Ising network of five spins with a mode that reaches two spins

With Pauli matrices X, Y, Z, and no cut-off on the quanta, whose energy is the unit,
H = h + a†a + gV(a + a†), g = 1,
h = X₁ + X₂ + X₃ + X₄ + X₅ + 0.5(Z₁Z₂ + Z₁Z₄ + Z₂Z₃ + Z₂Z₅ + Z₃Z₄ + Z₃Z₅ + Z₄Z₅),
V = Z₂ + Z₅.
Enclose the lowest energy E.

Bounds are rounded outwards (lower ones down, upper ones up). Gaps come from the printed numbers.

h has the lowest level −5.401. With |A|² = A†A, dropping |a + gV|² leaves h − V² ≥ −7.936, where
V² = 2 + 2Z₂Z₅.
The bound ignores the commutators
C = [h, V] = −2i(Y₂ + Y₅),
D = [V, C] = −4(X₂ + X₅),
C†C = 8 + 8Y₂Y₅.

Eigenstates have ⟨[H, Va]⟩ = ⟨(C − V)a − gV²⟩ = 0. Adding cg times this and its adjoint turns the square into |a + g(1 − c)V − gcC|², and leaves h − g²[(1 + c²)V² − c(1 − c)D + c²C†C]. Its lowest level, a lower bound on E for any c, is at least −7.698 at c = 0.05, −7.552 at 0.1, −7.530 at 0.15, −7.831 at 0.2 and −8.236 at 0.25 (near the best of eleven values tried, 10 ms in all). For c = 0.15 the operator is
h − 1.0225V² + 0.1275D − 0.0225C†C = −2.225 + X₁ + X₃ + X₄ + 0.49(X₂ + X₅) + 0.5(Z₁Z₂ + Z₁Z₄ + Z₂Z₃ + Z₃Z₄ + Z₃Z₅ + Z₄Z₅) − 0.18Y₂Y₅ − 1.545Z₂Z₅.

The adiabatic bound works with the coordinate q = (a + a†)/2 instead. The zero-point energy of an oscillator of frequency κ gives a†a ≥ (1 − κ²)q² − (1 − κ)/2, and what is left can be minimized at each q. The lowest level of h + 2qV is concave in q, so it lies above its chords, and its slope is at most 4 in size. At q = 0, ±0.4, …, ±2.4 it is at least −5.402, −5.838, −6.945, −8.336, −9.829, −11.364, −12.921. With κ = 0.05 the worst piece is −3.689 − 3.8375q + 0.9975q² − 0.475, at q ≈ 1.924, so E ≥ −7.855. A finer and wider grid gives −7.853 at κ = 0.05, and a coherent state at q = 1.9 gives E ≤ −7.366.

Ritz gives −5.888 with 1 quantum, −6.279 with 2, −6.902 with 4, −7.344 with 8 and −7.3889962 with 16. From below, E ≥ x if every 32×32 pivot Fₙ = h + n − x − (n + 1)g²VFₙ₊₁⁻¹V is positive, where a completed square shows Fₙ ≥ n/2 for large n. With that and Ritz at 32 quanta, E is in [−7.3890023, −7.3890022] (70 ms). Relative to the shift from h's level (≈ 1.99) the gaps are 27% (square), 7.1% (commutator) and 23% (adiabatic).

uncertified means | h | V² | D | C†C
lowest level at c = 0 | −4.62 | 3.31 | 5.68 | 4.00
at c = 0.15 | −3.21 | 3.98 | 0.43 | 13.59
Ritz state, with ⟨a†a⟩ ≈ 3.6 | −3.69 | 3.82 | 2.25 | 8.04

As g varies, with the lower bounds on the left:
g | square | commutator (c) | adiabatic (κ) | E | coherent state
0.25 | −5.501 | −5.454 (0.2) | −5.452 (0.9) | [−5.433, −5.432] | −5.401
0.5 | −5.851 | −5.650 (0.2) | −5.627 (0.55) | [−5.552, −5.551] | −5.401
0.75 | −6.603 | −6.183 (0.2) | −6.309 (0.15) | [−5.985, −5.984] | −5.843
1 | −7.936 | −7.530 (0.15) | −7.853 (0.05) | [−7.390, −7.389] | −7.366
1.5 | −12.495 | −12.275 (0.05) | −12.719 (0.05) | [−12.225, −12.224] | −12.220
2 | −19.324 | −19.195 (0.03) | −19.672 (0) | [−19.173, −19.172] | −19.171